Completing the square for H₅⁴⁺ as a piece of the triangular lattice

Nuclei 1–5, each of charge 1, are fixed in the xy plane at (0,0), (1,1), (3,1), (5,1) and (6,0), with x in units of 0.75 and y in units of 0.75√3. An electron in ℝ³, at distances r₁, …, r₅ from them, has H = −½Δ − 1/r₁ − … − 1/r₅ in atomic units. We bound its ground energy E from below by an inequality that holds point by point.

Bounds are rounded outwards (lower ones down, upper ones up), and the proved floor on W also leaves a small margin. Gaps, and the percentages of them closed, come from the printed numbers.

For any real vector field F, ‖∇ψ + Fψ‖² ≥ 0 shows that E is at least the infimum of W = V + ½div F − ½|F|², V being H's potential. With unit vectors uᵢ pointing away from the nuclei, div uᵢ = 2/rᵢ. So F = u₁ + u₂ + u₃ + u₄ + u₅ cancels V exactly, but reaches |F| = 5 far away and proves only E ≥ −12.5.

The point group C₂v makes the sites within {1,5} and {2,4} equivalent. The distances are
site | to 1 | to 2 | to 3 | to 4 | to 5
1 | 0 | 1.5 | 2.60 | 3.97 | 4.5
2 | 1.5 | 0 | 1.5 | 3 | 3.97
3 | 2.60 | 1.5 | 0 | 1.5 | 2.60

Keep those cusps but let F = Σ fᵢuᵢ weaken with tᵢ = rᵢ/(rᵢ + 2). Then V + ½div F = Σ [(fᵢ − Zᵢ)/rᵢ + ½uᵢ·∇fᵢ], Zᵢ being the charges. Tuning the coefficients, and then searching among round ones nearby, gives
f₁ = 1 − 2t₁ − 2t₁² + t₁t₂ − 0.5t₁t₃ + t₁t₄ + 1.5t₁t₅,
f₂ = 1 − 2t₂ − 3t₂² + 1.5t₂t₁ + 1.5t₂t₃ + 0.5t₂t₄ − t₂t₅,
f₃ = 1 − t₃ + t₃(t₁+t₅) + 1.5t₃(t₂+t₄),
and the others by symmetry. Far away every t is 1, so Σ fᵢ = 2×0 + 2×(−1.5) + 5 = 2 and W = −2. At some nearer points, in floating point, with W from the two rounded columns before it:
point | all tᵢ | all fᵢ | V + ½div F | ½F² | W
centroid | 0.54 0.44 0.21 0.44 0.54 | 0.19 −0.12 1.29 −0.12 0.19 | −2.077 | 0.594 | −2.671
midway 1–2 | 0.27 0.27 0.50 0.63 0.68 | 0.76 0.45 1.65 −0.44 −0.55 | −2.093 | 0.132 | −2.225
midway 2–3 | 0.50 0.27 0.27 0.53 0.62 | 0.30 0.45 1.36 −0.38 −0.13 | −2.271 | 0.026 | −2.297
midway 1–3 | 0.39 0.27 0.39 0.57 0.63 | 0.53 0.46 1.51 −0.40 −0.28 | −2.295 | 0.356 | −2.651
midway 1–4 | 0.50 0.39 0.27 0.50 0.57 | 0.31 0.07 1.38 −0.26 0.05 | −2.115 | 0.547 | −2.662
At a nucleus W stays finite, but can depend on the direction of approach: −2.34 ± 0.47 at 1, −2.64 ± 0.15 at 2 and −2.57 ± 0.27 at 3. The lowest value that a search finds is −2.858, at the distances 2.6, 1.8, 1.0, 1.8, 2.6 from the nuclei. Points prove nothing between them, so interval arithmetic covers space, up to symmetry, with about 40000 boxes, and proves W ≥ −2.87 in all of them and beyond. Hence E ≥ −2.87.

W is concave in the coefficients, so tuning them is a convex problem. The proved floors below come from unrounded coefficients, tuned with a penalty on their size and a margin far away to spare boxes; the last column is the optimum without those, on sample points and uncertified. If ten million boxes give no proof, the penalty is raised, and the table counts only the last try. Gaps are measured from the top of −2.6372 ≤ E ≤ −2.6331, which 14 Sturmian shells give in 1.9 s.
terms in fᵢ | coefficients | E ≥ | gap/(−E) | boxes | time | optimum
tᵢ | 3 | −3.78 | 44% | 2000 | 0.7 s | −3.76
up to tᵢ² | 6 | −3.33 | 26% | 70000 | 0.4 s | −3.29
up to tᵢ⁴ | 12 | −2.98 | 13% | 1000000 | 3.2 s | −2.96
up to tᵢ², tᵢtⱼ | 16 | −2.727 | 3.6% | 1000000 | 5.6 s | −2.720
up to tᵢ³, tᵢtⱼ | 19 | −2.681 | 1.8% | 2000000 | 11 s | −2.679
up to tᵢ⁴, tᵢtⱼ, tᵢ²tⱼ, tᵢtⱼ² | 42 | −2.654 | 0.79% | 10000000 | 51 s | −2.647

From the optimum −3.29, two more powers of tᵢ close 50% of the gap, and the products tᵢtⱼ instead close 87%. Leaving out one product and its symmetric partners lowers the optimum −2.720 to −2.762 for t₂t₃ (1.5 apart), but widens the fourth row's optimal gap by under a fifth for t₁t₂ (1.5 apart), t₁t₃ (2.60 apart), t₁t₄ (3.97 apart), t₁t₅ (4.5 apart) or t₂t₄ (3 apart).